Ground-state phase diagram of the Ising model on the ABC-stacked triangular lattice

The infinite ABC-stacked triangular lattice consists of the integer points (x, y, z) with x − y ≡ z mod 3, with metric R² = x² + xy + y² + 4z². Each site has a spin σ = ±1, and H = Σ J σᵢσⱼ, counting each pair once, with couplings labelled by symmetry class.

class | R² | example | pairs per site
1 | 3 | (0,0,0) to (1,1,0) | 3
2 | 5 | (0,0,0) to (1,0,1) | 3
4 | 9 | (0,0,0) to (3,0,0) | 3

Bound the ground-state energy per site, E₀, for all real J₁, J₂ and J₄.

With spatial averages C = ⟨σᵢσⱼ⟩, the energy per site is E = 3J₁C₁ + 3J₂C₂ + 3J₄C₄. An inequality that holds in every state of a small cluster can be averaged over all the cluster's symmetry images. That makes it a linear constraint on these moments in any configuration, periodic or not. Below, a, b, c, … are the values on a cluster's sites, in order, and brackets give the classes of their pairs.

On the triangle a (0,0,0), b (3,0,0), c (1,1,0) [ac, bc in class 1; ab in 4], ⟨(a+b−c)²⟩ = 3 − 4C₁ + 2C₄ ≥ 1, as the sum is odd, so L₁ = 1 − 2C₁ + C₄ ≥ 0.
On the equilateral triangle a (0,0,0), b (3,0,0), c (0,3,0) [all pairs in class 4], (a+b+c)² ≥ 1 gives L₂ = 1 + 3C₄ ≥ 0.
On (0,0,0), (1,1,0), (1,0,1) [ab in 1; ac, bc in 2], (a+b−c)² ≥ 1 gives L₃ = 1 + C₁ − 2C₂ ≥ 0.
On the sites of L₃, (a+b+c)² ≥ 1 gives L₄ = 1 + C₁ + 2C₂ ≥ 0.
On (2,−1,0), (0,0,0), (1,1,0) [all pairs in class 1], (a+b+c)² ≥ 1 gives L₅ = 1 + 3C₁ ≥ 0.
On a (0,0,0), b (1,1,0), c (−1,2,0), d (0,3,0), e (1,0,1), f (0,2,1), add these lines, whose means follow the arrows:
  ab + ac + bc + ef → 4C₁
  −(ae + be + bf + cf) − 2df → −6C₂
  −2ad → −2C₄
  af − ce → 0, in a further class 3, with R² = 8
Over 2⁶ states the least sum is −4, so L₆ = 2 + 2C₁ − 3C₂ − C₄ ≥ 0.
On the sites of L₆, add:
  ab + ac + bc + ef → 4C₁
  2df + ae + be + bf + cf → 6C₂
  −2ad → −2C₄
  ce − af → 0, in class 3
Over 2⁶ states the least sum is −4, so L₇ = 2 + 2C₁ + 3C₂ − C₄ ≥ 0.

These, with the obvious 1 − C₄ ≥ 0, enclose a polytope with 10 vertices. As E is linear, its least value at a vertex bounds E₀ from below.

vertex | k with Lₖ = 0 | C₁ | C₂ | C₄ | E
I | 1, 3, 6 | 1 | 1 | 1 | 3J₁ + 3J₂ + 3J₄
II | 1, 4, 7 | 1 | −1 | 1 | 3J₁ − 3J₂ + 3J₄
III | 2, 3, 5 | −1/3 | 1/3 | −1/3 | J₂ − J₁ − J₄
IV | 2, 4, 5 | −1/3 | −1/3 | −1/3 | −J₁ − J₂ − J₄
V | 5, 6 | −1/3 | 1/9 | 1 | (J₂ + 9J₄ − 3J₁)/3
VI | 1, 2, 3 | 1/3 | 2/3 | −1/3 | J₁ + 2J₂ − J₄
VII | 1, 2, 4 | 1/3 | −2/3 | −1/3 | J₁ − 2J₂ − J₄
VIII | 3, 5, 6 | −1/3 | 1/3 | 1/3 | J₂ + J₄ − J₁
IX | 4, 5, 7 | −1/3 | −1/3 | 1/3 | J₄ − J₁ − J₂
X | 5, 7 | −1/3 | −1/9 | 1 | (9J₄ − 3J₁ − J₂)/3

Periodic structures realize these:
I: σ = +1 everywhere.
II: σ = −1 only where z ≡ 0 mod 2 (2-site cell).
III: σ = −1 only where x + z ≡ 0 mod 2 (2-site cell).
IV: σ = −1 only where y ≡ 0 mod 2 (2-site cell).
V: σ = +1 only where y ≡ 0 mod 3 (3-site cell).
VI: σ = −1 only where x + 2y − z ≡ 0, 1 mod 4 (4-site cell).
VII: σ = −1 only where x + 2y + z ≡ 0, 1 mod 4 (4-site cell).
VIII: σ = −1 only where y ≡ 0, 1 mod 4 (4-site cell).
IX: σ = −1 only where y + 2z ≡ 0, 1 mod 4 (4-site cell).
X: σ = −1 only where 2x + z ≡ 0, 1, 2 mod 6 (6-site cell).

As all 10 are realized, the bound is always exact. A realized vertex is a ground state wherever no adjacent vertex (in brackets) is lower, for example:
IV: J₂ ≥ 0 (III), 2J₁ ≥ J₂ (VII), J₄ ≥ 0 (IX).
V: 3J₁ + 2J₂ ≥ 0 (I), J₂ ≥ 3J₄ (VIII), J₂ ≤ 0 (X).
VI: 2J₁ + J₂ + 4J₄ ≥ 0 (I), 2J₁ + J₂ ≤ 0 (III), J₂ ≤ 0 (VII).
VII: 2J₁ + 4J₄ ≥ J₂ (II), J₂ ≥ 2J₁ (IV), J₂ ≥ 0 (VI).
VIII: 2J₁ + J₂ + J₄ ≥ 0 (I), J₄ ≤ 0 (III), 3J₄ ≥ J₂ (V).
IX: 2J₁ + J₄ ≥ J₂ (II), J₄ ≤ 0 (IV), J₂ + 3J₄ ≥ 0 (X).
X: 3J₁ ≥ 2J₂ (II), J₂ ≥ 0 (V), J₂ + 3J₄ ≤ 0 (IX).

The last table starts from the box in which each moment has its own range, and admits the Lₖ by cluster size. It counts the region's vertices and those that a structure realizes. The searches whose results were kept took 0.9 s.

inequalities | vertices | realized | relative volume
none | 8 | 2 | 5.28
up to 3 sites | 8 | 6 | 1.04
up to 6 sites | 10 | 10 | 1.00